Three Coulomb attractions of strengths 3, 2 and 4 between masses 1, 2 and 12

In the 3D continuum (ħ = 1), three particles with masses 1, 2 and 12 have
H = p₁²/2 + p₂²/4 + p₃²/24 − 3/r₁₂ − 2/r₁₃ − 4/r₂₃.
E is the bottom of the spectrum at zero total momentum.

Final and intermediate bounds are rounded outwards (lower ones down, upper ones up), with their coefficients rounded in the safe direction and the minima after the result to the nearest. Gaps come from the printed bounds.

1. Pairs. If the momentum k is conjugate to a separation r, then ak² − g/r is a hydrogen atom, so at least −g²/(4a). A sum of such terms is at least the sum of their minima. If each particle splits its kinetic energy equally among its pairs, they get a = 3/8, 13/48, 7/48, and E ≥ −(9/(3/8) + 4/(13/48) + 16/(7/48))/4 = −3378/91 ≥ −37.13.

2. Pairs at zero total momentum. Each of these momenta is conjugate to its pair's separation, and is squared using p₁ + p₂ + p₃ = 0:
k₁₂ = 0.8p₁ − p₂/5, k₁₂² = 0.8p₁² + p₂²/5 − 0.16p₃²
k₁₃ = 0.9p₁ − p₃/10, k₁₃² = 0.9p₁² − 0.09p₂² + p₃²/10
k₂₃ = 0.7p₂ − 0.3p₃, k₂₃² = −0.21p₁² + 0.7p₂² + 0.3p₃²
The kinetic energy is at least 0.409k₁₂² + 0.255k₁₃² + 0.272k₂₃², term by term:
p₁²: 0.8·0.409 + 0.9·0.255 − 0.21·0.272 ≤ 1/2
p₂²: 0.2·0.409 − 0.09·0.255 + 0.7·0.272 ≤ 1/4
p₃²: −0.16·0.409 + 0.1·0.255 + 0.3·0.272 ≤ 1/24
So E ≥ −(9/0.409 + 4/0.255 + 16/0.272)/4 ≥ −24.13.

3. Local energy. The positive ψ = exp(−2r₁₂ − 24r₁₃/13 − 48r₂₃/7) cancels every 1/r, and by Barta's inequality E is at least the least value of
Hψ/ψ = −3 − 24/13 − 96/7 − (48/13)·cos θ₁ − (48/7)·cos θ₂ − (96/91)·cos θ₃,
where θᵢ is the triangle's angle at i. With unit vectors eᵢ along the opposite sides, taken round the triangle, Σ wᵢ cos θᵢ = w₁w₂w₃(Σ 1/wᵢ² − |Σ eᵢ/wᵢ|²)/2. Here that vector's length is at least 91/96 − 7/48 − 13/48 ≥ 0, so the cosine terms are largest on a line with particle 3 in the middle, where they give 48/7 + 48/13 − 96/91 = 864/91. So E ≥ −28.06.

4. A trial state. Any state's mean energy bounds E from above. Put r₁₂ = x + y, r₁₃ = x + z, r₂₃ = y + z, with volume r₁₂r₁₃r₂₃ dx dy dz. For the weight exp(−αx − βy − γz), let Π = αβγ. In units of 1/Π³, the overlap (the integral of 1) is 2(α + β + γ)(αβ + αγ + βγ) − 4Π, and the integral of 1/r₁₂ is 2α²β² + (α + β + γ)Π. By parts, ψ = e^(−F) has ⟨p²⟩ = ⟨∇²F⟩/2. Take ψ = exp(−r₁₂/2 − r₁₃ − 5r₂₃/2).
ψ² has (α, β, γ) = (3, 6, 7), Π = 126 and overlap 2·16·81 − 4·126 = 2088. 1/r₁₂ gives 2·18² + 2016 = 2664, 1/r₁₃ gives 2·21² + 2016 = 2898 and 1/r₂₃ gives 2·42² + 2016 = 5544.
Then p₁² gives (1/2)·2664 + 2898 = 4230, p₂² gives (1/2)·2664 + (5/2)·5544 = 15192 and p₃² gives 2898 + (5/2)·5544 = 16758. The kinetic energy is (1/2)·4230 + (1/4)·15192 + (1/24)·16758 = 26445/4 and the net attraction is 3·2664 + 2·2898 + 4·5544 = 35964.
Multiplying the exponents by λ gives ⟨H⟩ ≤ 3.1664λ² − 17.224λ. At λ ≈ 2.720, E ≤ −17.224²/(4·3.1664) ≤ −23.42.

Result: −24.13 ≤ E ≤ −23.42. Relative to the trial state's total binding, 23.42, the gaps are 58.5% (equal shares), 3.0% (tuned shares) and 19.8% (local energy). A large basis gives −23.49 (uncertified), 0.64 above the lower bound and 0.07 below the upper.

In the trial state at λ = 2.720, ⟨p₁²⟩ ≈ 14.988, ⟨p₂²⟩ ≈ 53.830 and ⟨p₃²⟩ ≈ 59.379. The pair terms of step 2 then average:
12: 0.409·13.256 − 3·3.4703 ≈ −4.99, against the minimum −5.50
13: 0.255·14.582 − 2·3.7752 ≈ −3.83, against the minimum −3.92
23: 0.272·52.347 − 4·7.2221 ≈ −14.65, against the minimum −14.71

Second case. Three particles with masses 1, 2 and 12 have
H = p₁²/2 + p₂²/4 + p₃²/24 − 3/r₁₂ − 3/r₁₃ − 2/r₂₃.

1. Pairs. If each particle splits its kinetic energy equally among its pairs, they get a = 3/8, 13/48, 7/48, and E ≥ −(9/(3/8) + 9/(13/48) + 4/(7/48))/4 = −1926/91 ≥ −21.17.

2. Pairs at zero total momentum.
k₁₂ = 0.6p₁ − 0.4p₂, k₁₂² = 0.6p₁² + 0.4p₂² − 0.24p₃²
k₁₃ = 0.8p₁ − p₃/5, k₁₃² = 0.8p₁² − 0.16p₂² + p₃²/5
k₂₃ = 2p₂/3 − p₃/3, k₂₃² = −2p₁²/9 + 2p₂²/3 + p₃²/3
The kinetic energy is at least 0.422k₁₂² + 0.366k₁₃² + 0.209k₂₃², term by term:
p₁²: 0.6·0.422 + 0.8·0.366 − (2/9)·0.209 ≤ 1/2
p₂²: 0.4·0.422 − 0.16·0.366 + (2/3)·0.209 ≤ 1/4
p₃²: −0.24·0.422 + 0.2·0.366 + (1/3)·0.209 ≤ 1/24
So E ≥ −(9/0.422 + 9/0.366 + 4/0.209)/4 ≥ −16.27.

3. Local energy. The positive ψ = exp(−2r₁₂ − 36r₁₃/13 − 24r₂₃/7) cancels every 1/r, and by Barta's inequality E is at least the least value of
Hψ/ψ = −3 − 54/13 − 24/7 − (72/13)·cos θ₁ − (24/7)·cos θ₂ − (72/91)·cos θ₃,
where θᵢ is the triangle's angle at i. With unit vectors eᵢ along the opposite sides, taken round the triangle, Σ wᵢ cos θᵢ = w₁w₂w₃(Σ 1/wᵢ² − |Σ eᵢ/wᵢ|²)/2. Here that vector's length is at least 91/72 − 13/72 − 7/24 ≥ 0, so the cosine terms are largest on a line with particle 3 in the middle, where they give 72/13 + 24/7 − 72/91 = 744/91. So E ≥ −18.76.

4. A trial state. Take ψ = exp(−r₁₂ − 2r₁₃ − 5r₂₃/2).
ψ² has (α, β, γ) = (6, 7, 9), Π = 378 and overlap 2·22·159 − 4·378 = 5484. 1/r₁₂ gives 2·42² + 8316 = 11844, 1/r₁₃ gives 2·54² + 8316 = 14148 and 1/r₂₃ gives 2·63² + 8316 = 16254.
Then p₁² gives 11844 + 2·14148 = 40140, p₂² gives 11844 + (5/2)·16254 = 52479 and p₃² gives 2·14148 + (5/2)·16254 = 68931. The kinetic energy is (1/2)·40140 + (1/4)·52479 + (1/24)·68931 = 288495/8 and the net attraction is 3·11844 + 3·14148 + 2·16254 = 110484.
Multiplying the exponents by λ gives ⟨H⟩ ≤ 6.5759λ² − 20.146λ. At λ ≈ 1.532, E ≤ −20.146²/(4·6.5759) ≤ −15.42.

Result: −16.27 ≤ E ≤ −15.42. Relative to the trial state's total binding, 15.42, the gaps are 37.3% (equal shares), 5.5% (tuned shares) and 21.7% (local energy). A large basis gives −15.50 (uncertified).

Since ⟨k²⟩ ≥ ⟨1/r⟩², step 2 also shows that the true ground state has Σ a(⟨1/r⟩ − g/(2a))² ≤ 16.27 − 15.42 = 0.85. Hence
⟨1/r₁₂⟩ lies within √(0.85/0.422) of 3/(2·0.422), so between 2.13 and 4.98; the trial state has 3.31.
⟨1/r₁₃⟩ lies within √(0.85/0.366) of 3/(2·0.366), so between 2.57 and 5.63; the trial state has 3.95.
⟨1/r₂₃⟩ lies within √(0.85/0.209) of 2/(2·0.209), so between 2.76 and 6.81; the trial state has 4.54.

Third case. Three particles with masses 1, 2 and 12 have
H = p₁²/2 + p₂²/4 + p₃²/24 − 3/r₁₂ − 6/r₁₃ − 1/r₂₃.

1. Pairs. If each particle splits its kinetic energy equally among its pairs, they get a = 3/8, 13/48, 7/48, and E ≥ −(9/(3/8) + 36/(13/48) + 1/(7/48))/4 = −3726/91 ≥ −40.95.

2. Pairs at zero total momentum.
k₁₂ = p₁/3 − 2p₂/3, k₁₂² = p₁²/3 + 2p₂²/3 − 2p₃²/9
k₁₃ = 0.78p₁ − 0.22p₃, k₁₃² = 0.78p₁² − 0.1716p₂² + 0.22p₃²
k₂₃ = 0.9p₂ − p₃/10, k₂₃² = −0.09p₁² + 0.9p₂² + p₃²/10
The kinetic energy is at least 0.357k₁₂² + 0.5k₁₃² + 0.108k₂₃², term by term:
p₁²: (1/3)·0.357 + 0.78·0.5 − 0.09·0.108 ≤ 1/2
p₂²: (2/3)·0.357 − 0.1716·0.5 + 0.9·0.108 ≤ 1/4
p₃²: −(2/9)·0.357 + 0.22·0.5 + 0.1·0.108 ≤ 1/24
So E ≥ −(9/0.357 + 36/0.5 + 1/0.108)/4 ≥ −26.62.

3. Local energy. The positive ψ = exp(−2r₁₂ − 72r₁₃/13 − 12r₂₃/7) cancels every 1/r, and by Barta's inequality E is at least the least value of
Hψ/ψ = −3 − 216/13 − 6/7 − (144/13)·cos θ₁ − (12/7)·cos θ₂ − (72/91)·cos θ₃,
where θᵢ is the triangle's angle at i. With unit vectors eᵢ along the opposite sides, taken round the triangle, Σ wᵢ cos θᵢ = w₁w₂w₃(Σ 1/wᵢ² − |Σ eᵢ/wᵢ|²)/2. Here that vector's length is at least 91/72 − 13/144 − 7/12 ≥ 0, so the cosine terms are largest on a line with particle 3 in the middle, where they give 144/13 + 12/7 − 72/91 = 12. So E ≥ −32.48.

4. A trial state. Take ψ = exp(−r₁₂ − 4r₁₃ − 5r₂₃/2).
ψ² has (α, β, γ) = (10, 7, 13), Π = 910 and overlap 2·30·291 − 4·910 = 13820. 1/r₁₂ gives 2·70² + 27300 = 37100, 1/r₁₃ gives 2·130² + 27300 = 61100 and 1/r₂₃ gives 2·91² + 27300 = 43862.
Then p₁² gives 37100 + 4·61100 = 281500, p₂² gives 37100 + (5/2)·43862 = 146755 and p₃² gives 4·61100 + (5/2)·43862 = 354055. The kinetic energy is (1/2)·281500 + (1/4)·146755 + (1/24)·354055 = 4612585/24 and the net attraction is 3·37100 + 6·61100 + 43862 = 521762.
Multiplying the exponents by λ gives ⟨H⟩ ≤ 13.907λ² − 37.754λ. At λ ≈ 1.357, E ≤ −37.754²/(4·13.907) ≤ −25.62.

Result: −26.62 ≤ E ≤ −25.62. Relative to the trial state's total binding, 25.62, the gaps are 59.8% (equal shares), 3.9% (tuned shares) and 26.8% (local energy). A large basis gives −25.76 (uncertified).

In the trial state at λ = 1.357, ⟨p₁²⟩ ≈ 37.509, ⟨p₂²⟩ ≈ 19.554 and ⟨p₃²⟩ ≈ 47.176. The pair terms of step 2 then average:
12: 0.357·15.055 − 3·3.6429 ≈ −5.55, against the minimum −6.30
13: 0.5·36.280 − 6·5.9995 ≈ −17.86, against the minimum −18.00
23: 0.108·18.940 − 4.3069 ≈ −2.26, against the minimum −2.31